Glauber dynamics of the Ising antiferromagnet on the square lattice

Every site of the square lattice (each site has 4 neighbours) has a spin + or −. A configuration's weight has a factor 1/2 per bond with equal spins. At rate 1 each site is redrawn given the rest. Bound the generator's least nonzero decay rate Δ, for all large periodic systems whose sides are multiples of 6 cells.

All bounds and ranges are rounded outwards (lower limits down, upper ones up).

Dobrushin's bound. A one-site difference between two coupled copies heals at rate 1. It spreads to a neighbour no faster than its influence, the total variation by which it changes that neighbour's law. So Δ ≥ 1 − Σ influence. Throughout, outside neighbours are treated as independent, even if shared or adjacent, which only adds cases. A site's law, as one neighbour (the partner) changes, with one row for each value of its odds:
other neighbours | odds +:− without the partner | P(+) if the partner is +, − | influence
+++ | 1:8 | 1/17, 1/5 | 12/85
++− | 1:2 | 1/5, 1/2 | 3/10
+−− | 2:1 | 1/2, 4/5 | 3/10
−−− | 8:1 | 4/5, 16/17 | 12/85
Here 1 − (4·0.3) is −1/5, so it fails.

Pairs. Minus the generator is a sum H of projectors hₓ = 1 − (conditional average over site x), which commute unless adjacent, so H² ≥ H + Σ{h,h′} over bonds. Also {h,h′} ≥ −c(h + h′), with c the two sites' maximal correlation given the rest. The largest distinct values:
their odds without each other | joint weights | c²
1:2, 1:2 | [[1,4], [4,4]] | 12²/(5·8·5·8) = 9/100
So the largest c equals the largest influence, and this gains nothing on Dobrushin.

Clusters. A semidefinite program shares the products in H² among the bonds and the connected sets of k sites, so that each set's Σb{h,h′} + Σah is ≥ 0 for every boundary. Then Δ ≥ 1 − Σa, summed over the sets that contain a site.
k | shapes | boundary cases | Δ ≥ (each a constant) | Δ ≥ (each a depends on the neighbours) | unknowns in the latter | seconds
2 | 1 | 10 | fails (≈ −0.20) | fails (≈ −0.14) | 8 | 0.02
3 | 1 | 40 | fails (≈ −0.20) | fails (≈ −0.099) | 27 | 0.08
4 | 3 | 149 | fails (≈ −0.15) | fails (≈ −0.065) | 61 | 0.9
5 | 4 | 663 | fails (≈ −0.11) | fails (≈ −0.051) | 153 | 33

Upper bound. Δ ≤ ⟨H²⟩/⟨H⟩ for any test function. Take Σεₓuₓ, with u = 1, −1 on +, − and ε alternating in sign. With dₓ = hₓuₓ, the ratio is 1 + 2Σ_bonds Re(ε*ε′)⟨dd′⟩/Σ_sites |ε|²⟨d²⟩. Each average lies between its extremes over all boundary conditions of a surrounding patch:
patch | ⟨d²⟩ | ⟨dd′⟩ | Δ ≤
8 sites (0.01 s) | 0.377 to 0.747 | 0.069 to 0.204 | 0.631
10 sites (0.02 s) | 0.398 to 0.696 | 0.075 to 0.19 | 0.569
14 sites (0.03 s) | 0.423 to 0.678 | 0.085 to 0.173 | 0.499
20 sites (0.8 s) | 0.457 to 0.645 | 0.094 to 0.166 | 0.418
Per cell, the last is 1 + (−4·0.094)/(0.645). So Δ ≤ 0.418, and none of these lower bounds is positive.